Free energy of a spin-5/2 Heisenberg cluster of four sites

Quantum spins a, b, c, d of size 5/2 have H = ΣJ S·S′ = a·d + b·d + c·d − b·c. With ħ and Boltzmann's constant 1, bound F = −T ln Z at T = 4.

Bounds are rounded outwards (lower ones down, upper ones up), and the gaps between them come from the printed numbers.

There are 6⁴ = 1296 states. With X = S(S + 1) = 35/4, the means mₙ of Hⁿ over them are m₁ = 0, m₂ = ΣJ²XX′/3 = (3×(35/4)² + (35/4)²)/3 = 1225/12 and, with one triangle, bcd, m₃ = (2/3)ΣΠ(JX) − ΣJ³XX′/6 = (2/3)(−42875/64) − (1225/8)/6 = −45325/96. Exact integer traces give the next ones as 7840735/288, −1111965575/3456, 2132511395/192.

Adding angular momenta, d·(a + b + c) ≥ −85/4 and −b·c ≥ −25/4, so H ≥ −55/2. Likewise d·(a + b + c) ≤ 75/4 and −b·c ≤ 35/4, so H ≤ 55/2.

Z/1296 is the mean over the spectrum of φ(x) = exp(−(1/4)x), whose derivatives alternate in sign. A Gauss, Radau or Lobatto rule replaces the spectrum by a few weighted nodes with the same first K moments. It fixes none, one or both of those two ends as nodes, and the others are the roots of an orthogonal polynomial. By Hermite's remainder it overestimates Z if it has a node at −55/2, and otherwise underestimates it.
K = 2: Radau gives (49/412) φ(−55/2) + (363/412) φ(245/66) ≈ 115.10 + 0.35, so F ≥ −47.664.
   Radau gives (363/412) φ(−245/66) + (49/412) φ(55/2) ≈ 2.229 + 0.0001, so F ≤ −31.874.
K = 3: Lobatto gives 0.078554 φ(−55/2) + 0.8656 φ(0.7217) + 0.05584 φ(55/2) ≈ 76.023 + 0.723 + 6×10⁻⁵, so F ≥ −46.031.
   Gauss, from the roots of 24x² + 111x − 2450, gives 0.388446 φ(−12.6774) + 0.6116 φ(8.052) ≈ 9.242 + 0.082, so F ≤ −37.598.
K = 4: Radau, from the roots of x² − 2.8487x − 74.340, gives 0.036492 φ(−55/2) + 0.50286 φ(−7.315) + 0.46065 φ(10.16) ≈ 35.32 + 3.13 + 0.04, so F ≥ −43.270.
   Radau, from the roots of x² + 9.6656x − 83.372, gives 0.2873269 φ(−15.16372) + 0.6927 φ(5.498) + 0.01993 φ(55/2) ≈ 12.7279 + 0.1752 + 2×10⁻⁵, so F ≤ −38.898.
K = 5: Lobatto, from the roots of x² + 1.438x − 77.43, gives 0.02853 φ(−55/2) + 0.4115 φ(−9.548) + 0.5510 φ(8.110) + 0.008922 φ(55/2) ≈ 27.61 + 4.48 + 0.07 + 9×10⁻⁶, so F ≥ −42.552.
   Gauss, from the roots of x³ + 10.09823x² − 219.9873x − 558.7257, gives 0.133037 φ(−19.7884) + 0.5425 φ(−2.346) + 0.3245 φ(12.04) ≈ 18.727 + 0.975 + 0.016, so F ≤ −40.594.
K = 6: Radau, from the roots of x³ + 0.075947x² − 191.44x + 186.33, gives 0.01819 φ(−55/2) + 0.22215 φ(−14.336) + 0.5206 φ(0.9786) + 0.2391 φ(13.28) ≈ 17.60 + 8.00 + 0.41 + 0.01, so F ≥ −41.704.
   Radau, from the roots of x³ + 15.3199x² − 169.517x − 994.067, gives 0.101664 φ(−21.1180) + 0.4841 φ(−4.549) + 0.4106 φ(10.35) + 0.003656 φ(55/2) ≈ 19.954 + 1.510 + 0.031 + 4×10⁻⁶, so F ≤ −40.939.

Twenty traces took 0.7 s. Gaps are relative to −T ln 1296 − F, which is 12.8 at the last row's midpoint, and some odd K are skipped.
K | F ≥ | F ≤ | gap
6 | −41.704 | −40.939 | 6.0%
7 | −41.567 | −41.309 | 2.0%
8 | −41.449 | −41.366 | 0.65%
9 | −41.435 | −41.414 | 0.16%
10 | −41.4253 | −41.4195 | 0.045%
12 | −41.42381 | −41.42353 | 0.0022%
14 | −41.4237353 | −41.4237261 | 7.2×10⁻⁵%
For the lower bound at K = 6, the bond-by-bond floor −65/2 gives −42.249.

The susceptibility has χT = tr M²e^(−H/T)/Z, with M = ΣSᶻ. The same rules bound that trace, on the spectrum weighted by M², and it is divided by the opposite bound on Z. The mean of M² over all states is ΣX/3 = 35/3, that of M²H is (2/9)ΣJXX′ = 1225/36, and higher powers of H give 542675/432, 1495235/864, 19515475/64, −5566827805/3456. With K = 12:
T | F ≥ | F ≤ | χT ≥ | χT ≤
16 | −118.109 | −118.108 | 9.794 | 9.795
8 | −64.342 | −64.341 | 8.759 | 8.760
4 | −41.424 | −41.423 | 8.570 | 8.572
2 | −33.02 | −32.99 | 9.09 | 9.34
1 | −30.02 | −29.79 | 7.88 | 12.12